Exactly solvable pieces for the spin-3/2 Heisenberg model on a six-coordinated trigonal net, J = (1, 1/4)

Spins 3/2 sit on an infinite six-coordinated trigonal net. Its 3D cell has six sites (A1 to A6), and A2(0,1,1) is A2 shifted by (0,1,1) cells. Each cell's 18 bonds form two symmetry classes:
class 1, J₁ = 1: A1–A2, A1–A2(0,1,1), A1–A3(−1,−1,1), A1–A3(0,−1,2), A2–A3, A2–A3(1,−1,0), A4–A5, A4–A5(−1,0,−1), A4–A6(0,0,−1), A4–A6(−1,1,−1), A5–A6(−1,−1,0), A5–A6(−1,0,1) (making separate nets)
class 2, J₂ = 1/4: A1–A5, A1–A5(0,0,1), A2–A6, A2–A6(0,−1,0), A3–A4, A3–A4(1,0,0) (making chains)
H = Σ J Sᵢ·Sⱼ counts each bond once, with ħ = 1. Bound the ground-state energy per site, e.

Decimal bounds are rounded outwards (lower ones down, upper ones up). Gaps and percentages come from the printed numbers.

Let cₖ be the mean of ⟨S·S⟩ over class k. The classes have 2 and 1 bonds per site, so e = 2c₁ + (1/4)c₂. An operator inequality on a small piece, averaged over its symmetry copies, constrains c₁ and c₂ in any state. Minimizing e under such constraints gives a lower bound. A piece's sites are numbered as listed, and a sum of spins shares its letter with its quantum number.

Single bonds allow −15/4 ≤ c₁, c₂ ≤ 9/4, so e ≥ −135/16, with the optimum c = (−15/4, −15/4).

Stars.
(a) On the four-arm star {A1, A2, A2(0,1,1), A3(−1,−1,1), A3(0,−1,2)}, K = S₂+S₃+S₄+S₅ and T = S₁+K give S₁·K = (1/2)T(T+1) − (1/2)K(K+1) − 15/8, with minimum −21/2 at (K, T) = (6, 9/2) (next −9 at (5, 7/2), then −15/2 at (4, 5/2)). Its four bonds of class 1 give 4c₁ ≥ −21/2, which the last optimum's −15 violates.
(b) On the six-arm star {A1, A2, A5, A5(0,0,1), A2(0,1,1), A3(−1,−1,1), A3(0,−1,2)}, K = S₂+…+S₇ and T = S₁+K give S₁·K = (1/2)T(T+1) − (1/2)K(K+1) − 15/8, with minimum −15 at (K, T) = (9, 15/2) (next −27/2 at (8, 13/2), then −12 at (7, 11/2)). Its bonds 1–2, 1–5, 1–6, 1–7 (class 1) and 1–3, 1–4 (class 2) give 4c₁ + 2c₂ ≥ −15, which the last optimum's −45/2 violates.
By (a) and (b), e = (3/8)(4c₁) + (1/8)(4c₁ + 2c₂) ≥ −63/16 − 15/8 = −93/16, now at c = (−21/8, −9/4).

Trial states give upper bounds.
Point the spins in a plane, with A1 at 0°, A2 at 170°, A3 at 355°, A4 at 150°, A5 at 325°, A6 at 275°, and turn them by 60°, 60° and 300° per cell along the three axes. Then c₁ = (3/4)cos 170° + (3/2)cos 175° and c₂ = (3/8)cos 35° + (3/8)cos 45° + (3/8)cos 95° + (3/8)cos 105° + (3/8)cos 145° + (3/8)cos 155°, so e ≤ −4.5169.
Put A2 and A5 down and A1, A3, A4 and A6 up, reversing with each step along the first, second or third axis. Then 12 of 12 and 3 of 6 bonds are antiparallel, so c = (−9/4, 0) and e ≤ −9/2 = −4.5.
On each antiparallel bond of class 1, with i up and j down, now apply exp(−2iθ SˣᵢSʸⱼ), and write s = sin θ, u = cos θ. These gates commute, and a partner of spin S shortens a site's mean spin by u^(2S). Summing 2S over a site's partners gives m = 12. With g = uᵐ⁻¹, a gated bond's ⟨S·S⟩ is multiplied by gᵢgⱼ + s(gᵢ + gⱼ), and any other's by u^(2S) for each partner that its ends don't share:
  c₁ = −(9/4)u²² − (9/2)su¹¹
  c₂ = 0
At s = 0.09, c ≈ (−2.4447, 0) and e ≤ −4.8894.

Each row keeps the pieces above it, except in the last column. Gaps run from the exact fractions above to the −4.8894 of the gated state, relative to its magnitude.
pieces added | inequalities kept for these pieces (the strongest for each left side) | e ≥ | gap | e ≥ from these and single bonds
single bonds | 4 | −8.4375 | 73% | −8.4375
stars | 6 | −5.8125 | 19% | −5.8125
Of the inequalities kept in all rows together, four aren't printed above, as no bound in the table needs them.

So −5.8125 ≤ e ≤ −4.8894. The gated state leaves slack 0.7212 in (a) and 5.2212 in (b). Multiplied by 3/8 and 1/8, that is 29% and 71% of the gap of 0.9231. With e ≤ −4.8894, the inequalities above force −2.625 ≤ c₁ ≤ −2.009; −3.481 ≤ c₂ ≤ 1.443.

Varying J₂ alone also uses:
  2c₁ + 2c₂ ≥ −21/2, from equal weights on the four-arm star {A1, A2, A5, A5(0,0,1), A2(0,1,1)}
The bound is then a broken line:
J₂ | optimal c | e ≥
0 to 1 | (−21/8, −9/4) | −21/4 − (9/4)J₂
1 to 2 | (−9/4, −3) | −9/2 − 3J₂